The hyperfine ground state of a donor with 15 nuclei

A spin 1/2, S₁, has H = Σ A S₁·I (model values, MHz) with 1 × ⁷⁵As (I = 3/2, A = 60), 2 × ²⁹Si (I = 1/2, A = 8) and 12 × ²⁹Si (I = 1/2, A = 2). Bound the lowest energy E₀.

Bounds are rounded outwards (lower ones down, upper ones up), term by term in the sums for δ. Errors come from the printed bounds.

E₀ is at least the sum of the minima of H's parts, and for spins a ≤ b a dot product lies between −a(b+1) and ab. Nucleus by nucleus, E₀ ≥ −60×(1/2)×(3/2 + 1) − 2×8×(1/2)×(1/2 + 1) − 12×2×(1/2)×(1/2 + 1) = −105.

Call the groups' total spins S₂ to S₄. A star of bonds has no sign problem, so by Perron–Frobenius the ground state has each at its largest size, K = 3/2 for S₂, 2×1/2 = 1 for S₃ and 12×1/2 = 6 for S₄. Lieb–Mattis gives its total spin, S = |3/2 + 1 + 6 − 1/2| = 8. The collinear state gives E₀ ≤ −(1/2)×(60×3/2 + 8×1 + 2×6) = −55, and group by group E₀ ≥ −60×(1/2)×(3/2 + 1) − 8×(1/2)×(1 + 1) − 2×(1/2)×(6 + 1) = −90.

Slice the couplings into nested layers, each with one coupling to a sum of spins S(…):
  52 S₁·S₂ ≥ −52×(1/2)×(3/2 + 1) = −65
  6 S₁·S(2,3) ≥ −6×(1/2)×(5/2 + 1) = −10.5
  2 S₁·S(2,3,4) ≥ −2×(1/2)×(17/2 + 1) = −9.5
So E₀ ≥ −85.

For spin 1/2 and A > 0 the ground state has every group up and the central spin down, mixed with single flip-flops. Its energy is −ΣAK/2 − δ, where the secular equation reads δ = Σ A²K/(2ΣAK + 2δ − A). Here 2ΣAK = 220 and A²K = 60²×3/2 = 5400, 8²×1 = 64, 2²×6 = 24. The right side falls with δ, so upper and lower bounds alternate, starting from half the largest A:
  δ ≤ 30 gives δ ≥ 5400/220 + 64/272 + 24/278 ≥ 24.54 + 0.23 + 0.08 = 24.85
  δ ≥ 24.85 gives δ ≤ 5400/209.7 + 64/261.7 + 24/267.7 ≤ 25.76 + 0.25 + 0.09 = 26.1
  δ ≤ 26.1 gives δ ≥ 5400/212.2 + 64/264.2 + 24/270.2 ≥ 25.447 + 0.242 + 0.088 = 25.777
  δ ≥ 25.777 gives δ ≤ 5400/211.554 + 64/263.554 + 24/269.554 ≤ 25.526 + 0.243 + 0.09 = 25.859
So E₀ ≥ −(220/4 + 25.859) = −80.859, and E₀ ≤ −80.777.

From above, couple spins of sizes a and b to c (a ⊗ b → c), step by step. In a coupled state Sᵢ acts as gᵢS(X) (projection theorem), with g = 1 at first. Joining X to Y adds the energy G times the product S(X)·S(Y), where G = Σ A gᵢgⱼ over the bonds between them:
  Align S(3,4) to 7: g = 1/7 for spin 1 and 6/7 for spin 6.
  S₁ with S₂, 1/2 ⊗ 3/2 → 1: product (2 − 0.75 − 3.75)/2 = −1.25, G = 60, energy −75; g scales by (0.75 − 1.25)/2 = −1/4 and 5/4.
  S(1,2) with S(3,4), 1 ⊗ 7 → 8: product (72 − 2 − 56)/2 = 7, G = 8×(−1/4)×(1/7) + 2×(−1/4)×(6/7) = −5/7, energy −5.
So E₀ ≤ −75 − 5 = −80, with S = 8.

Diagonalizing 4 states certifies −80.842 ≤ E₀ ≤ −80.841 MHz. Measured from the upper end, and relative to the 25.841 that it gains below the collinear state, the errors are 93% for nuclei, 35% for groups, 16% for layers, 0.070% for δ's lower bound on E₀ and 3.3% for the coupled state. At total Sᶻ = 8, ⟨Sᶻ⟩ ≈ −0.304 for S₁, 1.306 for S₂, 0.999 for S₃ and 5.999 for S₄.